Masses 1, 4 and 5 with charges 1, 2 and 2 in a 2D trap, at coupling 0.2

In the 2D continuum (ħ = 1), with no exchange symmetry imposed,
H = p₁²/2 + p₂²/8 + p₃²/10 + r₁²/2 + r₂² + r₃² + 0.4/r₁₂ + 0.4/r₁₃ + 0.8/r₂₃.
Bound the lowest energy E.

Final and intermediate bounds are rounded outwards (lower ones down, upper ones up), with their coefficients rounded in the safe direction. Gaps come from the printed bounds.

1. No repulsion. Dropping the positive repulsion leaves independent oscillators, so E ≥ (1 + √2/2 + √10/5) ≥ 2.339.

2. Tangents. By convexity in r², g/r ≥ 3g/(2d) − gr²/(2d³):
d = 1.4: 0.4/r₁₂ ≥ 0.4285 − 0.146r₁₂²/2
d = 1.3: 0.4/r₁₃ ≥ 0.4615 − 0.183r₁₃²/2
d = 1.1: 0.8/r₂₃ ≥ 1.0909 − 0.602r₂₃²/2
The potential is then at least 1.9809 + Σ Kᵢⱼrᵢ·rⱼ/2, with K = [0.671, 0.146, 0.183; 0.146, 1.252, 0.602; 0.183, 0.602, 1.215].

3. A sum of squares. For symmetric B and the mass matrix M, Σ ‖(∇ⱼ + (Br)ⱼ)ψ‖²/(2mⱼ) ≥ 0 says that the kinetic energy plus r·BM⁻¹Br/2 is at least Σ Bᵢᵢ/mᵢ. B = [0.81, 0.1, 0.13; 0.1, 2.16, 0.58; 0.13, 0.58, 2.35] leaves
K − BM⁻¹B = [0.00902, −0.00408, 0.0021; −0.00408, 0.00832, 0.0032; 0.0021, 0.0032, 0.0095],
which is diagonally dominant, hence nonnegative. Dropping it, E ≥ 1.9809 + (0.81 + 2.16/4 + 2.35/5) ≥ 3.800.

4. A Gaussian trial state. In exp(−r·Cr/20), ⟨pᵢ²⟩ = Cᵢᵢ/10, and each Cartesian component has the covariance 5C⁻¹. A component of rᵢⱼ has the variance σ² = 5(C⁻¹ᵢᵢ + C⁻¹ⱼⱼ − 2C⁻¹ᵢⱼ), and ⟨1/rᵢⱼ⟩ = √(π/2)/σ. Take C = [7, 2, 2; 2, 19, 8; 2, 8, 21], whose leading minors are 7, 129, 2249, with C⁻¹ = [335, −26, −22; −26, 143, −52; −22, −52, 129]/2249.
Kinetic energy: 0.05(7 + 19/4 + 21/5) = 0.7975
Trap: 5(335 + 2·143 + 2·129)/2249 ≤ 1.9543
Repulsion: √(224.9π)·(0.4/√530 + 0.4/√508 + 0.8/√376) ≤ 2.0303
So E ≤ 0.7975 + 1.9543 + 2.0303 ≤ 4.783.

Result: 3.800 ≤ E ≤ 4.783. The gap is 40.2% of the trial energy's rise above step 1, 2.444.

Second case. With no exchange symmetry imposed,
H = p₁²/2 + p₂²/8 + p₃²/10 + r₁²/2 + r₂² + r₃² + 1/r₁₂ + 1/r₁₃ + 2/r₂₃.

1. No repulsion. As in the last case.

2. Tangents. By convexity in r², g/r ≥ 3g/(2d) − gr²/(2d³):
d = 1.6: 1/r₁₂ ≥ 0.9375 − 0.245r₁₂²/2
d = 1.6: 1/r₁₃ ≥ 0.9375 − 0.245r₁₃²/2
d = 1.4: 2/r₂₃ ≥ 2.1428 − 0.729r₂₃²/2
The potential is then at least 4.0178 + Σ Kᵢⱼrᵢ·rⱼ/2, with K = [0.51, 0.245, 0.245; 0.245, 1.026, 0.729; 0.245, 0.729, 1.026].

3. A sum of squares. B = [0.69, 0.19, 0.19; 0.19, 1.85, 0.8; 0.19, 0.8, 2.02] leaves
K − BM⁻¹B = [0.017655, −0.004375, −0.00086; −0.004375, 0.006275, −0.0003; −0.00086, −0.0003, 0.01382],
which is diagonally dominant, hence nonnegative. Dropping it, E ≥ 4.0178 + (0.69 + 1.85/4 + 2.02/5) ≥ 5.574.

4. A Gaussian trial state. Take C = [6, 3, 3; 3, 16, 9; 3, 9, 17], whose leading minors are 6, 87, 1011, with C⁻¹ = [191, −24, −21; −24, 93, −45; −21, −45, 87]/1011.
Kinetic energy: 0.05(6 + 16/4 + 17/5) = 0.67
Trap: 5(191 + 2·93 + 2·87)/1011 ≤ 2.7251
Repulsion: √(101.1π)·(1/√332 + 1/√320 + 2/√270) ≤ 4.1436
So E ≤ 0.67 + 2.7251 + 4.1436 ≤ 7.539.

Result: 5.574 ≤ E ≤ 7.539. The gap is 37.8% of the trial energy's rise above step 1, 5.2.

Third case. With no exchange symmetry imposed,
H = p₁²/2 + p₂²/8 + p₃²/10 + r₁²/2 + r₂² + r₃² + 2/r₁₂ + 2/r₁₃ + 4/r₂₃.

1. No repulsion. As in the last case.

2. Tangents. By convexity in r², g/r ≥ 3g/(2d) − gr²/(2d³):
d = 1.8: 2/r₁₂ ≥ 1.6666 − 0.343r₁₂²/2
d = 1.8: 2/r₁₃ ≥ 1.6666 − 0.343r₁₃²/2
d = 1.72: 4/r₂₃ ≥ 3.4883 − 0.787r₂₃²/2
The potential is then at least 6.8215 + Σ Kᵢⱼrᵢ·rⱼ/2, with K = [0.314, 0.343, 0.343; 0.343, 0.87, 0.787; 0.343, 0.787, 0.87].

3. A sum of squares. B = [0.51, 0.32, 0.32; 0.32, 1.51, 0.98; 0.32, 0.98, 1.61] leaves
K − BM⁻¹B = [0.00782, −0.00372, −0.00164; −0.00372, 0.005495, −0.00091; −0.00164, −0.00091, 0.00908],
which is diagonally dominant, hence nonnegative. Dropping it, E ≥ 6.8215 + (0.51 + 1.51/4 + 1.61/5) = 8.031.

4. A Gaussian trial state. Take C = [5, 3, 3; 3, 15, 10; 3, 10, 15], whose leading minors are 5, 66, 535, with C⁻¹ = [125, −15, −15; −15, 66, −41; −15, −41, 66]/535.
Kinetic energy: 0.05(5 + 15/4 + 15/5) = 0.5875
Trap: 5(125 + 2·66 + 2·66)/535 ≤ 3.6356
Repulsion: √(53.5π)·(2/√221 + 2/√221 + 4/√214) ≤ 7.0333
So E ≤ 0.5875 + 3.6356 + 7.0333 ≤ 11.257.

Result: 8.031 ≤ E ≤ 11.257. The gap is 36.2% of the trial energy's rise above step 1, 8.918.